The low levels of an electron and 7 charges in a centred hexagon

Nucleus 1 (charge 6) is at (0,0,0); nuclei 2–7 (charge 0.25) are at height z = 0, 3 from the z axis, at azimuths 0°, 60°, …, 300°. They are held fixed. An electron in ℝ³, at distances r₁, …, r₇ from them, has H = −½Δ − 6/r₁ − 0.25/r₂ − … − 0.25/r₇ in atomic units. Which levels lie below −2, and in what order?

Bounds are rounded outwards (lower ones down, upper ones up). Gaps come from the printed bounds.

The point group D₆h makes the sites within {2–7} equivalent. Its 12 symmetry sectors are named here by a function that belongs to each, about the centroid, (s) being the invariant one and φ the azimuth; (x,y), (xy), (xz) and (xyz) are 2-fold. The second level of (s) is called 2(s). One s orbital on each of the 7 sites spans 2×(s), (x,y), (xy) and (cos 3φ), and the 21 p orbitals span (s), 3×(x,y), 2×(z), 2×(xy), (xz), (xyz), (cos 3φ), (sin 3φ), (z cos 3φ) and (sin 6φ).

Charge 6 alone has shells at −18, −9/2 and −2, and the others add −0.500 at its site. First-order perturbation theory within each shell is uncertified, and its states, described in brackets, needn't resemble the true ones. Matched to each sector's levels by rank, it puts 1(s) (1s) near −18.50, 1(x,y) (2p) near −5.005, 2(s) (2s) near −5.000, 1(z) (2p) near −4.991, 3(s) (mostly 3s) near −2.529, 1(xy) (3d) near −2.525, 2(x,y) (3p) near −2.517, 1(xz) (3d) near −2.478, 2(z) (3p) near −2.445 and 4(s) (mostly 3d) near −2.443.

By Birman–Schwinger, the levels below −(2)²/2 are as many as the eigenvalues above 2 of Σ ZᵢPᵢₙ/n, where Zᵢ is site i's charge and Pᵢₙ projects on its shell n of Sturmians (hydrogen orbitals with exponent 2) in the inner product of −½Δ + 2. Past shell N, replacing 1/n by 0 can only lower that count, and by 1/(N+1) only raise it. The larger count is finite once 7.5/(N+1) < 2, from N = 3 on. Interval arithmetic gives these numbers of levels in each sector, and of states in all:
N | (s) | (x,y) | (z) | (xy) | (xz) | others | states | time
2 | ≥2 | ≥1 | ≥1 | ≥0 | ≥0 | ≥0 | ≥5 | 30 ms
3 | 4–5 | 2–3 | 2 | 1–2 | 1 | 0–1 | 14–20 | 0.1 s
4 | 4 | 2 | 2 | 1 | 1 | 0 | 14 | 0.1 s
So exactly 14 states, not counting spin, lie below −2.

Moving the exponent from 2 until a count changes encloses each level E.
level | N=4 (0.3 s) | N=8 (0.4 s) | N=16 (8.9 s) | functions | last gap/(−E)
1(s) | [−19.9, −17.9] | [−19.1, −18.0] | [−18.63, −18.32] | 552 | 2%
2(s) | [−5.46, −4.60] | [−5.17, −4.91] | [−5.06, −4.94] | 552 | 2%
3(s) | [−2.77, −2.25] | [−2.60, −2.48] | [−2.553, −2.519] | 552 | 1%
4(s) | [−2.66, −2.08] | [−2.483, −2.390] | [−2.457, −2.431] | 552 | 1%
1(x,y) | [−5.46, −4.54] | [−5.10, −4.81] | [−5.016, −4.978] | 954 | 0.8%
2(x,y) | [−2.76, −2.26] | [−2.59, −2.43] | [−2.532, −2.502] | 954 | 1%
1(z) | [−5.45, −4.51] | [−5.09, −4.80] | [−5.002, −4.964] | 465 | 0.8%
2(z) | [−2.69, −2.18] | [−2.52, −2.35] | [−2.459, −2.425] | 465 | 1%
1(xy) | [−2.72, −2.22] | [−2.544, −2.464] | [−2.5277, −2.5231] | 948 | 0.2%
1(xz) | [−2.68, −2.13] | [−2.498, −2.414] | [−2.4801, −2.4751] | 794 | 0.2%
Of 37 pairs of levels in different sectors, these columns order 20, 20 and 30. N = 16 proves 1(s) < (2(s), 1(x,y), 1(z), not fully ordered) < (3(s), 2(x,y), 1(xy), not fully ordered) < 1(xz) < (2(z), 4(s), overlapping).

The counts are also what Lehmann's method needs. If (H−λ)(H+2) is negative on the span of m independent trial functions of a sector, the top m of its counted levels lie above λ. With Ritz's upper bounds, even-tempered s, p, d and f Gaussians of that symmetry give
1(s) in [−18.50059, −18.49997], 2(s) in [−5.00073, −5.00009], 3(s) in [−2.5347, −2.5324] and 4(s) in [−2.4470, −2.4444] (118 functions, 29 s);
1(x,y) in [−5.00497, −5.00461] and 2(x,y) in [−2.5232, −2.5219] (126 functions, 103 s);
1(z) in [−4.99116, −4.99073] and 2(z) in [−2.4495, −2.4472] (51 functions, 16 s);
1(xy) in [−2.5283, −2.5265] (116 functions, 98 s).
Taking the better of each pair of bounds, 1(s) < 1(x,y) < 2(s) < 1(z) < 3(s) < 1(xy) < 2(x,y) < 1(xz) < 2(z) < 4(s).

The first excitation, to 1(x,y), costs between 13.4 and 13.5. Among the pairs of levels in different sectors that the first-order estimate orders, these bounds confirm 37 and reverse none.

With all lengths times 0.5, N = 16 gives 1(s) in [−19.05, −18.93], 1(x,y) in [−5.5299, −5.5231], 2(s) in [−5.515, −5.461], 1(z) in [−5.4305, −5.4233], 3(s) in [−2.867, −2.855], 1(xy) in [−2.95566, −2.95506], 2(x,y) in [−2.8114, −2.8023], 1(xz) in [−2.79906, −2.79849], 2(z) in [−2.6819, −2.6731] and 4(s) in [−2.697, −2.666]. So on the way 3(s) crosses 1(xy).